CO₃²⁹⁺ as a butterfly: a two-sided bound from Temple's inequality, with the next level bounded by Sturmians

An electron moves around these fixed nuclei, with positions (x, y, z) in bohr:
  1: charge 6 at (0, 0.07, −0.032)
  2: charge 8 at (0, −0.05, −0.032)
  3: charge 8 at (0.09, 0.01, 0.022)
  4: charge 8 at (−0.09, 0.01, 0.022)
E is the ground-state energy. In atomic units, without the constant repulsion between the nuclei, H = −∇²/2 + V, where V is the sum over the nuclei of −(charge)/(distance from the nucleus). Write Δ for ∇².
A variational calculation with many Gaussians gives E ≈ −209.31 (computed). It guides the search, but the proof does not rely on it. The task is to bound E from both sides, without a basis set. Proved bounds are rounded outwards at each step, and the window comes from the printed bounds.

Let E₁ be the next level among states that are even in x, as the lowest one is. On these states (H − E)(H − E₁) ≥ 0, as no level lies between. For a trial state with mean ⟨H⟩ < E₁ and variance σ² = ⟨H²⟩ − ⟨H⟩², that gives
  ⟨H⟩ − σ²/(E₁ − ⟨H⟩) ≤ E ≤ ⟨H⟩ (Temple's inequality).
E₁ may be replaced by a proved lower bound that is still above ⟨H⟩, but not by a variational estimate, which is too high. So first bound E₁ from below.

Let T = (k² − ∇²)/2. By the Birman–Schwinger principle, H has as many levels below −k²/2 as −kT⁻¹V has eigenvalues above k. For one nucleus of charge Z, that operator's eigenvalues are Z/n, and its eigenfunctions are the Sturmians of shell n, which are hydrogen-like orbitals that all have the exponent k. Keep the shells n ≤ N on each nucleus, and raise its other eigenvalues to Z/(N + 1). In the inner product ⟨f|T|g⟩, that gives
  −kT⁻¹V ≤ C + F,
where the number C is the sum of Z/(N + 1) over the nuclei, and F is the sum of Z(1/n − 1/(N + 1)) times the projection on each shell that is kept. F has finite rank, so its eigenvalues are those of a small matrix of the Sturmians' overlaps. These are polynomials times exponentials, such as (1 + kR) exp(−kR) for two 1s Sturmians a distance R apart. If C plus F's second largest eigenvalue on these states is at most k, then E₁ ≥ −k²/2. Each step tries one more shell on each group of nuclei, up to N = 3, and keeps the best if it gains enough. Here are the smallest such k, rounded up, as shells are added, where N is listed for the groups of nuclei {1}, {2} and {3, 4}:
  N | size of the matrix | C | k | F's two largest eigenvalues | −k²/2, rounded down
  1, 1, 1 | 3 | 15.000 | 17.3 | 7.679, 2.249 | −150
  2, 1, 1 | 6 | 14.000 | 16.8 | 8.728, 2.799 | −142
  1, 2, 1 | 6 | 13.667 | 17.1 | 8.954, 3.391 | −147
  1, 1, 2 | 7 | 12.333 | 15.5 | 10.581, 3.145 | −121 (kept)
  2, 1, 2 | 10 | 11.333 | 15.2 | 11.644, 3.774 | −116 (kept)
  1, 2, 2 | 10 | 11.000 | 15.2 | 11.977, 4.190 | −116
  1, 1, 3 | 16 | 11.000 | 15.3 | 11.929, 4.210 | −118
  3, 1, 2 | 16 | 10.833 | 15.1 | 12.169, 4.244 | −115
  2, 2, 2 | 13 | 10.000 | 14.8 | 13.099, 4.721 | −110 (kept)
  2, 1, 3 | 19 | 10.000 | 14.9 | 13.050, 4.896 | −112
One more step, not shown, raises the bound by less than 5% of its distance from the computed E, so it is not kept. At k = 14.8, the condition was verified in interval arithmetic, which proves E₁ ≥ −110.

Terms that are alike share a coefficient, and are written as sums:
  Σ is over all the nuclei
  Σ_A is over nucleus 1
  Σ_B is over nucleus 2
  Σ_C is over nuclei 3 and 4
  Σ_K is over the pair (1, 2), 0.12 apart
  Σ_L is over the pairs (1, 3) and (1, 4), 0.12 apart
  Σ_M is over the pairs (2, 3) and (2, 4), 0.12 apart
  Σ_T is over the triples (1, 2, 3) and (1, 2, 4)
Inside a sum, a, b and d are the electron's distances from the first, second and third nucleus. So |∇a| = 1 and Δa = 2/a, and c = ∇a·∇b is the cosine of the angle between the directions to the two nuclei. Also r² = x² + y² + z².

Now take ψ = P, with P a combination of Slater-like functions, so that Hψ = VP − ΔP/2. The variance is the mean square of Hψ/ψ − ⟨H⟩, the deviation of the local energy. The tables of regions show where that is large, but do not steer the search. Each round scans a fixed list of functions, with exponents and constants sized from the variational calculation, skipping any that are nearly combinations of those in use. Of the candidates that do not raise ⟨H⟩ too far, it keeps the one that gives the least σ². The others shown are sampled afterwards, favouring a low σ² or ⟨H⟩ but leaving out near-ties with the one kept. These rounds are only computed, and the last state is then treated rigorously.

Using the computed E, draw an exponent at random near 0.9√(−2E), and round it. Start with equal orbitals on all the nuclei, P = Σ(exp(−19a)).
Then ⟨H⟩ ≈ −202 and σ² ≈ 13000. Temple's correction is about 13000/92 ≈ 140.

Round 1. The variance comes from these regions:
  region | probability | share of σ² | mean deviation there
  within 0.05 of nucleus 1 | 8% | 31% | 90
  within 0.05 of nucleus 2 | 8% | 16% | 41
  within 0.05 of nucleus 3 or 4 | 13% | 42% | 90
  in between | 70% | 11% | −32
  over 0.2 from every nucleus | 1% | under 0.5% | −10
Some of the candidates have these Laplacians:
  f = Σ_C(a exp(−30a)), Δf = Σ_C((2/a − 120 + 900a) exp(−30a)).
  f = exp(−30√(0.03 + r²)), Δf = (900r²/(0.03 + r²) + 30r²/((0.03 + r²)√(0.03 + r²)) − 90/√(0.03 + r²)) exp(−30√(0.03 + r²)).
With the coefficients that minimize σ² for each of the 90 candidates, the results include:
  function | its coefficient | ⟨H⟩ | σ²
  Σ_T(exp(−6.4a − 6.4b − 6.4d)) | 11 | −207.45 | 729
  Σ_C(a exp(−30a)) | 14 | −202.75 | 6360
  exp(−30√(0.03 + r²)) | 310 | −208.13 | 506
Keep exp(−30√(0.03 + r²)). Rounded, P = Σ(exp(−19a)) + 300 exp(−30√(0.03 + r²)).
Then ⟨H⟩ ≈ −208.2 and σ² ≈ 510. Temple's correction is about 510/98 ≈ 5.2.

Round 2. The variance comes from these regions:
  region | probability | share of σ² | mean deviation there
  within 0.05 of nucleus 1 | 7% | 27% | 21
  within 0.05 of nucleus 2 | 8% | 10% | −12
  within 0.05 of nucleus 3 or 4 | 11% | 13% | −6
  in between | 73% | 47% | 1
  over 0.2 from every nucleus | 1% | 3% | −48
Some of the candidates have these Laplacians:
  f = Σ_A(a exp(−30a)), Δf = Σ_A((2/a − 120 + 900a) exp(−30a)).
  f = Σ_K((a − b) exp(−19a)), Δf = Σ_K((2/a − 2/b − 76 + 38b/a + 361a − 361b + 38c) exp(−19a)).
  f = Σ_L(ab exp(−9.5a − 9.5b)), Δf = Σ_L((2a/b + 2b/a − 19a(2 + c) − 19b(2 + c) + 2c + 180.5ab(1 + c)) exp(−9.5a − 9.5b)).
  f = y² exp(−19√(0.03 + r²))/(0.03 + r²), Δf = (2/(0.03 + r²) − 133y²/((0.03 + r²)√(0.03 + r²)) − 14y²/(0.03 + r²)² + 361r²y²/(0.03 + r²)² + 95r²y²/((0.03 + r²)²√(0.03 + r²)) + 8r²y²/(0.03 + r²)³) exp(−19√(0.03 + r²)).
  f = r² exp(−19√(0.01 + r²)), Δf = (6 + 361r⁴/(0.01 + r²) + 19r⁴/((0.01 + r²)√(0.01 + r²)) − 133r²/√(0.01 + r²)) exp(−19√(0.01 + r²)).
  f = Σ_M(b exp(−19a)), Δf = Σ_M((2/b − 38b/a + 361b − 38c) exp(−19a)).
With the coefficients that minimize σ² for each of the 89 candidates, the results include:
  function | its coefficient | ⟨H⟩ | σ²
  Σ_T((a + b + d) exp(−6.4a − 6.4b − 6.4d)) | 3.8 | −208.90 | 336
  Σ_A(a exp(−30a)) | 5.6 | −208.18 | 425
  Σ_K((a − b) exp(−19a)) | 2.0 | −208.31 | 370
  Σ_L(ab exp(−9.5a − 9.5b)) | 42 | −208.81 | 252
  y² exp(−19√(0.03 + r²))/(0.03 + r²) | 11 | −208.29 | 473
  r² exp(−19√(0.01 + r²)) | 110 | −208.82 | 338
  Σ_M(b exp(−19a)) | 1.5 | −208.27 | 402
Keep Σ_L(ab exp(−9.5a − 9.5b)). Rounded, P = Σ(exp(−19a)) + 240 exp(−30√(0.03 + r²)) + 40 Σ_L(ab exp(−9.5a − 9.5b)).
Then ⟨H⟩ ≈ −208.8 and σ² ≈ 250. Temple's correction is about 250/99 ≈ 2.5.

Round 3. The variance comes from these regions:
  region | probability | share of σ² | mean deviation there
  within 0.05 of nucleus 1 | 6% | 18% | 3
  within 0.05 of nucleus 2 | 8% | 14% | −15
  within 0.05 of nucleus 3 or 4 | 10% | 26% | −14
  in between | 75% | 38% | 3
  over 0.2 from every nucleus | 1% | 4% | 19
Some of the candidates have these Laplacians:
  f = Σ_M((a − b) exp(−19a)), Δf = Σ_M((2/a − 2/b − 76 + 38b/a + 361a − 361b + 38c) exp(−19a)).
  f = Σ_M(exp(−9.5a − 9.5b)), Δf = Σ_M((−19/a − 19/b + 180.5(1 + c)) exp(−9.5a − 9.5b)).
  f = Σ_B(a² exp(−30a)), Δf = Σ_B((6 − 180a + 900a²) exp(−30a)).
  f = Σ_B(a² exp(−19a)), Δf = Σ_B((6 − 114a + 361a²) exp(−19a)).
  f = Σ_L((a + b)² exp(−9.5a − 9.5b)), Δf = Σ_L((4(a + b)/a − 19(a + b)²/a + 4(a + b)/b − 19(a + b)²/b + 4(1 + c) − 76(1 + c)(a + b) + 180.5(1 + c)(a + b)²) exp(−9.5a − 9.5b)).
  f = Σ_K(ab exp(−9.5a − 9.5b)), Δf = Σ_K((2a/b + 2b/a − 19a(2 + c) − 19b(2 + c) + 2c + 180.5ab(1 + c)) exp(−9.5a − 9.5b)).
With the coefficients that minimize σ² for each of the 88 candidates, the results include:
  function | its coefficient | ⟨H⟩ | σ²
  Σ_M((a − b) exp(−19a)) | −0.45 | −208.87 | 234
  Σ_M(exp(−9.5a − 9.5b)) | 1.2 | −208.97 | 144
  Σ_B(a² exp(−30a)) | −69 | −208.76 | 235
  Σ_T(exp(−6.4a − 6.4b − 6.4d)) | 1.9 | −208.90 | 166
  Σ_B(a² exp(−19a)) | −16 | −208.78 | 245
  Σ_L((a + b)² exp(−9.5a − 9.5b)) | −25 | −209.03 | 160
  Σ_K(ab exp(−9.5a − 9.5b)) | −20 | −208.79 | 247
Keep Σ_M(exp(−9.5a − 9.5b)). Rounded, P = Σ(exp(−19a)) + 250 exp(−30√(0.03 + r²)) + 40 Σ_L(ab exp(−9.5a − 9.5b)) + Σ_M(exp(−9.5a − 9.5b)).
Then ⟨H⟩ ≈ −209.0 and σ² ≈ 150. Temple's correction is about 150/99 ≈ 1.5.

Round 4. The variance comes from these regions:
  region | probability | share of σ² | mean deviation there
  within 0.05 of nucleus 1 | 6% | 16% | −14
  within 0.05 of nucleus 2 | 8% | 4% | −1
  within 0.05 of nucleus 3 or 4 | 10% | 23% | −10
  in between | 75% | 52% | 2
  over 0.2 from every nucleus | 1% | 5% | 15
Some of the candidates have these Laplacians:
  f = Σ_L(a exp(−19b)), Δf = Σ_L((2/a − 38a/b + 361a − 38c) exp(−19b)).
  f = Σ_K(exp(−19b)/(0.1 + a)), Δf = Σ_K((−38/(b(0.1 + a)) + 361/(0.1 + a) − 2/(a(0.1 + a)²) + 38c/(0.1 + a)² + 2/(0.1 + a)³) exp(−19b)).
  f = Σ_L(exp(−9.5a − 9.5b)), Δf = Σ_L((−19/a − 19/b + 180.5(1 + c)) exp(−9.5a − 9.5b)).
  f = y exp(−19√(0.01 + r²))/(0.01 + r²), Δf = (−95y/((0.01 + r²)√(0.01 + r²)) − 10y/(0.01 + r²)² + 361r²y/(0.01 + r²)² + 95r²y/((0.01 + r²)²√(0.01 + r²)) + 8r²y/(0.01 + r²)³) exp(−19√(0.01 + r²)).
With the coefficients that minimize σ² for each of the 87 candidates, the results include:
  function | its coefficient | ⟨H⟩ | σ²
  Σ_L(a exp(−19b)) | −0.73 | −208.99 | 135
  Σ_K(exp(−19b)/(0.1 + a)) | no gain (meaning under about 1%)
  Σ_C(a exp(−30a)) | 2.5 | −209.00 | 124
  Σ_L(exp(−9.5a − 9.5b)) | 2.1 | −209.17 | 56.5
  y exp(−19√(0.01 + r²))/(0.01 + r²) | 0.28 | −209.13 | 99.4
Keep Σ_L(exp(−9.5a − 9.5b)). Rounded, P = Σ(exp(−19a)) + 240 exp(−30√(0.03 + r²)) + 50 Σ_L(ab exp(−9.5a − 9.5b)) + 3.6 Σ_M(exp(−9.5a − 9.5b)) + 2 Σ_L(exp(−9.5a − 9.5b)).
Then ⟨H⟩ ≈ −209.17 and σ² ≈ 57. Temple's correction is about 57/99 ≈ 0.58.

Round 5. The variance comes from these regions:
  region | probability | share of σ² | mean deviation there
  within 0.05 of nucleus 1 | 6% | 16% | −6
  within 0.05 of nucleus 2 | 8% | 15% | −4
  within 0.05 of nucleus 3 or 4 | 10% | 11% | within ±0.5
  in between | 74% | 49% | 1
  over 0.2 from every nucleus | 2% | 9% | 14
Some of the candidates have these Laplacians:
  f = Σ_C(a² exp(−19a)), Δf = Σ_C((6 − 114a + 361a²) exp(−19a)).
  f = Σ_M(exp(−19a)/(0.1 + b)), Δf = Σ_M((−38/(a(0.1 + b)) + 361/(0.1 + b) − 2/(b(0.1 + b)²) + 38c/(0.1 + b)² + 2/(0.1 + b)³) exp(−19a)).
  f = z exp(−30√(0.01 + r²)), Δf = (900r²z/(0.01 + r²) + 30r²z/((0.01 + r²)√(0.01 + r²)) − 150z/√(0.01 + r²)) exp(−30√(0.01 + r²)).
  f = Σ_M((a − b)² exp(−9.5a − 9.5b)), Δf = Σ_M((4(a − b)/a − 19(a − b)²/a − 4(a − b)/b − 19(a − b)²/b + 4(1 − c) + 180.5(1 + c)(a − b)²) exp(−9.5a − 9.5b)).
With the coefficients that minimize σ² for each of the 86 candidates, the results include:
  function | its coefficient | ⟨H⟩ | σ²
  Σ_C(a² exp(−19a)) | −19 | −209.17 | 53.6
  Σ_K((a − b) exp(−19a)) | 1.3 | −209.19 | 47.9
  Σ_M(exp(−19a)/(0.1 + b)) | 0.030 | −209.19 | 49.6
  z exp(−30√(0.01 + r²)) | −57 | −209.23 | 41.9
  Σ_M((a − b)² exp(−9.5a − 9.5b)) | 45 | −209.20 | 39.3
  Σ_M(b exp(−19a)) | 1.4 | −209.22 | 42.9
Keep Σ_M((a − b)² exp(−9.5a − 9.5b)). Rounded, P = Σ(exp(−19a)) + 360 exp(−30√(0.03 + r²)) + 60 Σ_L(ab exp(−9.5a − 9.5b)) + 5 Σ_M(exp(−9.5a − 9.5b)) + 3.5 Σ_L(exp(−9.5a − 9.5b)) + 45 Σ_M((a − b)² exp(−9.5a − 9.5b)).
Then ⟨H⟩ ≈ −209.21 and σ² ≈ 40. Temple's correction is about 40/99 ≈ 0.40.
One more round still finds a gain, but only five rounds were planned, so stop here.

For the last state kept, integration with interval arithmetic on boxes, with separate bounds at the nuclei and far away, gives −209.240 ≤ ⟨H⟩ ≤ −209.173 and σ² ≤ 40.6. Temple's correction is at most 40.6/99.1 ≤ 0.410, which proves −209.650 ≤ E ≤ −209.173, a window of 0.48.